Two qubits with XY exchange, and two modes with transverse and bond coupling

With Pauli matrices X, Y, Z and untruncated oscillators a and b, in units of a's quantum,
H = 0.5(Z₁ + Z₂) + X₁X₂ + Y₁Y₂ + a†a + 0.5b†b + 0.6X₁(a + a†) + 0.2(X₁X₂ + Y₁Y₂)(b + b†).
Bound the ground energy E from below, by sums of squares and by constraints on the ground state's moments.

Bounds are rounded outwards (lower ones down, upper ones up). Gaps and percentages come from the printed numbers, unless stated otherwise.

H is real and commutes with Z₁Z₂(−1)^(a†a). A Ritz state with up to 10 quanta gives E ≤ −2.43855901, which is S ≈ 0.439 below the uncoupled level at −2.000. Dropping the squares A†A with A = 0.6X₁ + a and 0.5A†A with A = 0.4(X₁X₂ + Y₁Y₂) + b leaves −0.52 + 0.5(Z₁ + Z₂) + X₁X₂ + Y₁Y₂ + 0.16Z₁Z₂, so E ≥ −2.6800, a gap of 0.55 S.

Any other squares A†A may be dropped too, if what remains acts on the qubits alone. Letting A combine a, a†, b, b† and qubit operators of the same symmetry gives −2.4587, closing 92% of that gap. Further terms in A, the best pair first, with the runners-up in brackets:
iY₁Z₂a and iY₁Z₂a†: −2.4477, 96% closed (in their place, the pair with iY₁Z₂b would reach about −2.4477 and that with iZ₁Y₂b −2.4479).
X₁a and X₁a†: −2.4407, 99% closed (in their place, the pair with X₂a would reach about −2.4409 and that with Z₁Z₂a −2.4420).
Y₁Y₂b and Y₁Y₂b†: −2.43927, 99.7% closed (in their place, the pair with Z₁Z₂b would reach about −2.43933 and that with iY₁X₂b −2.44015).

Pruned and rounded, such a certificate is H = R + Σ Qᵢⱼvᵢ†vⱼ, with Q positive semidefinite and given by its lower triangle:
v = (1, Z₁, Z₂, iX₁Y₂, iY₁X₂, Z₁Z₂, X₁a, X₁a†, Y₁Y₂b, Y₁Y₂b†),
Q = [0.704; 0.273, 0.437; −0.012, −0.214, 0.142; −0.17, −0.291, 0.146, 0.195; 0.088, 0.353, −0.208, −0.239, 0.325; 0.454, 0.262, −0.023, −0.165, 0.105, 0.575; 0.405, 0.081, −0.002, −0.05, −0.028, 0.155, 0.926; 0.195, 0.081, 0.002, −0.05, 0.028, 0.155, 0, 0.074; 0.175, 0.002, 0.003, 0.001, 0.005, −0.212, 0.002, 0.048, 0.496; 0.025, 0.002, 0.003, −0.001, −0.005, 0.012, 0.048, 0.002, 0, 0.004].
Expanding reproduces H's terms with oscillators, for example:
X₁a: 0.405 + 0.195 = 0.6
X₁X₂b: 0.212 − 0.012 = 0.2
Y₁Y₂b: 0.175 + 0.025 = 0.2
a†a: 0.926 + 0.074 = 1
b†b: 0.496 + 0.004 = 0.5
iY₁a: 0.081 − 0.081 = 0
iY₂a: 0.05 − 0.05 = 0
Z₁b: 0.001 − 0.001 = 0
Z₂b: 0.005 − 0.005 = 0
X₁Z₂a: −0.002 + 0.002 = 0
What remains is R = −2.456 + 0.002(X₁X₂ + Y₁Y₂ − Z₁Z₂), whose lowest eigenvalue gives E ≥ −2.458. This short version closes 92% of the first gap.

Allowing every A that is linear in the oscillators is the same as minimizing ⟨H⟩ over moments of degree 2 with all ⟨A†A⟩ ≥ 0, and gives −2.43875. An eigenstate also has ⟨[H, O]⟩ = 0, which that optimum violates. Of the most violated cases, these four gain most, with shares from unrounded bounds:
[H, Z₁X₂a] = −0.6iY₁X₂ − 2iY₁a − Z₁X₂a + iZ₁Y₂a − 0.4i(Y₁ab + Y₁b†a) − 1.2i(Y₁X₂a² + Y₁X₂a†a) has the mean 0.012. Imposed alone, it closes 18% of what is left.
[H, X₁Z₂a] = −0.6Z₂ − 2iY₂a − X₁Z₂a + iY₁Z₂a − 0.4i(Y₂ab + Y₂b†a) has the mean 0.010. Imposed alone, it closes 16% of what is left.
[H, iY₂a] = −0.6iX₁Y₂ + X₂a − iY₂a − 2X₁Z₂a − 0.4(X₁Z₂ab + X₁Z₂b†a) has the mean 0.012. Imposed alone, it closes 16% of what is left.
[H, iY₁a] = −0.6Z₁ + X₁a − iY₁a − 2Z₁X₂a − 1.2(Z₁a² + Z₁a†a) − 0.4(Z₁X₂ab + Z₁X₂b†a) has the mean 0.010. Imposed alone, it closes 8.7% of what is left.
A ground state has ⟨O†[H, O]⟩ ≥ 0 as well, since O cannot lower its energy. The cases that limit the fourth moments are
O = a²: ⟨1.2X₁a†²a + 2a†²a²⟩ ≤ 0.
O = ab: ⟨0.6X₁a†b†b + 0.2(X₁X₂a†b†a + Y₁Y₂a†b†a) + 1.5a†b†ab⟩ ≤ 0.
O = b²: ⟨0.4(X₁X₂b†²b + Y₁Y₂b†²b) + b†²b²⟩ ≤ 0.

In the table O runs over the products whose commutator fits the degree, and ⟨Oᵢ†[H, Oⱼ]⟩ is a positive matrix.
constraints | moments | lower bound | gap/S | time
degree 2: squares | 65 | −2.43875 | 4.4e-4 | 20 ms
and [H, O] | 65 | −2.438582 | 5.2e-5 | 30 ms
and O†[H, O] | 65 | −2.438579 | 4.6e-5 | 50 ms
degree 4: squares alone | 291 | −2.43875 | 4.4e-4 | 0.3 s
and O†[H, O] for O = a², ab, b² | 291 | −2.4385605 | 3.4e-6 | 0.3 s
and [H, O] | 291 | −2.43855947 | 1.0e-6 | 0.3 s
and O†[H, O] | 291 | −2.43855902* | 2.3e-8 | 0.6 s
*Proved, but the solver was too inaccurate to tell whether these constraints give more.
Squares of degree 4 alone gain nothing, as their quartic terms cannot cancel. The solver's residuals are bounded with the ground state's ‖aᵏψ‖ ≤ 0.6ᵏ and ‖bᵏψ‖ ≤ 0.8ᵏ, which follow from taking those powers for O. Maximizing ⟨H⟩ under the last row's constraints gives E ≤ −2.4385590 with no trial state.

With ⟨H⟩ held below the Ritz bound, the sixth row encloses these moments of the equal mixture of ground states:
moment | first row's optimum (uncertified) | proved
⟨Z₁⟩ | −0.008 | [−0.0082, −0.0081]
⟨Z₂⟩ | −0.036 | [−0.0363, −0.0362]
⟨X₁X₂⟩ | −0.994 | [−0.9933, −0.9932]
⟨Y₁Y₂⟩ | −0.923 | [−0.9234, −0.9233]
⟨X₁a⟩ | −0.218 | [−0.2163, −0.2162]
⟨X₁X₂b⟩ | −0.763 | [−0.7630, −0.7629]
⟨Y₁Y₂b⟩ | −0.716 | [−0.7166, −0.7165]
⟨a²⟩ | 0.131 | [0.1297, 0.1298]
⟨a†a⟩ | 0.058 | [0.0573, 0.0574]